Certifying the spin gap of a C₁₂H₁₂ hydrocarbon with one square in the Pariser–Parr–Pople model

The molecule is C₁₂H₁₂, with the SMILES C=CC(=C)C=CC1=CC(C=C)=C1. Its 12 carbons, numbered in that order, have one π orbital each, and the 12 bonds are 1–2–3–4, 5–6–…–11, 3–5, 7–12 and 9–12. The Hamiltonian is H = −Σ tᵢⱼhᵢⱼ + U Σ nᵢ↑nᵢ↓ + Σ Vᵢⱼ(nᵢ − 1)(nⱼ − 1), where hᵢⱼ = Σσ (c†ᵢσ cⱼσ + h.c.) hops along a bond. The hopping tᵢⱼ is 2.6 eV on 1–2, 3–4, 5–6 and 10–11, 2.2 eV on 2–3, 3–5, 6–7 and 9–10, and 2.4 eV on the other bonds, with U = 11.26 eV. The geometry is idealized as flat, with bonds of 1.4 Å, regular rings, radial bonds from the rings and 120° angles in the chains; 1–2–3–5, 2–3–5–6, 3–5–6–7, 5–6–7–8 and 12–9–10–11 are trans. The last sum has each pair of atoms once. At r Å apart, Vᵢⱼ is Ohno's form U/√(1 + (Ur/14.4)²) rounded to 0.01 eV, which at the shortest distances gives 7.59 eV at 1.40 Å, 6.11 eV at 1.98 Å and 5.25 eV at 2.425 Å.

For 12 π electrons in this finite lattice model, E(S) is the lowest energy with total spin S. Which spin lies lowest, and by how much?

Bounds are rounded outwards (lower ones down, upper ones up). Gaps and ratios come from the rounded numbers.

The Hückel levels are ±5.453, ±4.563, ±3.256, ±2.404, ±1.582 and 0 (twice) eV, so 12 free electrons leave an open shell, with two in the two orbitals at 0 eV. Atoms 1, 3, 6, 8, 10 and 12 form one sublattice, against six in the other, so Ovchinnikov's rule suggests S = 0. The table has the first four of the seven possible spins.

S | multiplets | free electrons | E(S) ≤ (Lanczos vector)
0 | 226,512 | −34.52 | −24.958
1 | 382,239 | −34.52 | −24.664
2 | 196,625 | −31.35 | −22.070
3 | 44,044 | −26.54 | −18.486

The trial states suggest Δ = E(1) − E(0) ≈ 0.294 eV, but a positive lower bound on Δ needs a lower bound on E(1) above −24.958 eV. We minimize ⟨H⟩ over moments for which ⟨A†B⟩ is a positive semidefinite matrix, and verify the dual solution in interval arithmetic. The sector enters as ⟨A†Z⟩ = 0 for Z = Σnᵢ − 12 and the total Sᶻ − S and S⁺, which annihilate a multiplet's top state. Moments are averaged over particle–hole conjugation. Rung 0 draws A and B from 1, cᵢσ, nᵢ, nᵢ↑nᵢ↓, cᵢ↑cᵢ↓ and the spins Sᵢ, and each later rung adds a family, all together with adjoints, spin-rotated images and i ↔ j.

rung | added | moments | seconds | E(0) ≥ | E(1) ≥ | Δ ≥ | Δ ≤
0 | – | 312 and 552 | 0.6 | −34.516 | −34.516 | −9.558 | 9.852
1 | nᵢ↓cᵢ↑ on the 12 atoms | 408 and 750 | 1.1 | −29.536 | −29.098 | −4.140 | 4.872
2 | c†ᵢσ cⱼσ′ and cᵢσ cⱼσ′ on the 12 bonds | 873 and 1860 | 7.0 | −26.715 | −25.904 | −0.946 | 2.051
3 | Sᶻᵢcⱼ↑ + S⁻ᵢcⱼ↓ on the 12 bonds | 1215 and 2544 | 16 | −25.892 | −25.513 | −0.555 | 1.228
4 | nᵢcⱼ↑ on the 12 bonds | 1761 and 3649 | 46 | −25.610 | −25.215 | −0.257 | 0.946

No rung proves Δ > 0: the last leaves 0.551 eV between the bounds on E(1), which is 1.9 times the expected gap. The differences of each rung's two lower bounds, 0.438, 0.811, 0.379 and 0.395 eV from rung 1 on, are only estimates. At rung 2, a rotation-invariant mixture with only ⟨S²⟩ ≥ 2 has 873 moments and gives E(1) ≥ −26.626 eV, a loss of 0.722 eV. Keeping Sᶻ = 1 but dropping the condition on S⁺ gives −25.918 eV, a loss of 0.014 eV.

Some uncertified moments at rung 4, beside the trial states', are:

moment | S = 0, optimum | S = 0, trial | S = 1, optimum | S = 1, trial
⟨Sᶻ₁⟩ | 0.000 | 0.000 | 0.006 | −0.009
⟨Sᶻ₂⟩ | 0.000 | 0.000 | 0.005 | 0.005
⟨Sᶻ₃⟩ | 0.000 | 0.000 | −0.014 | −0.023
⟨Sᶻ₄⟩ | 0.000 | 0.000 | 0.100 | 0.058
⟨Sᶻ₅⟩ | 0.000 | 0.000 | 0.106 | 0.108
⟨Sᶻ₆⟩ | 0.000 | 0.000 | −0.018 | −0.047
⟨Sᶻ₇⟩ | 0.000 | 0.000 | 0.123 | 0.170
⟨Sᶻ₈⟩ | 0.000 | 0.000 | 0.240 | 0.253
⟨h₁₂⟩ | 1.775 | 1.793 | 1.755 | 1.793
⟨h₂₃⟩ | 0.648 | 0.604 | 0.668 | 0.603
⟨h₃₄⟩ | 1.575 | 1.666 | 1.541 | 1.657
⟨h₃₅⟩ | 0.787 | 0.669 | 0.799 | 0.682
⟨h₅₆⟩ | 1.502 | 1.589 | 1.468 | 1.564
⟨h₆₇⟩ | 0.949 | 0.818 | 0.969 | 0.847
⟨h₇₈⟩ | 0.886 | 0.868 | 0.903 | 0.901
⟨h₇,₁₂⟩ | 0.923 | 0.928 | 0.908 | 0.901
electrons per orbital at −2.404 | 1.932 | 1.921 | 1.920 | 1.921
electrons per orbital at −1.582 | 1.886 | 1.883 | 1.840 | 1.884
electrons per orbital at 0.000 | 1.000 | 1.000 | 1.000 | 1.000
electrons per orbital at 1.582 | 0.114 | 0.118 | 0.160 | 0.116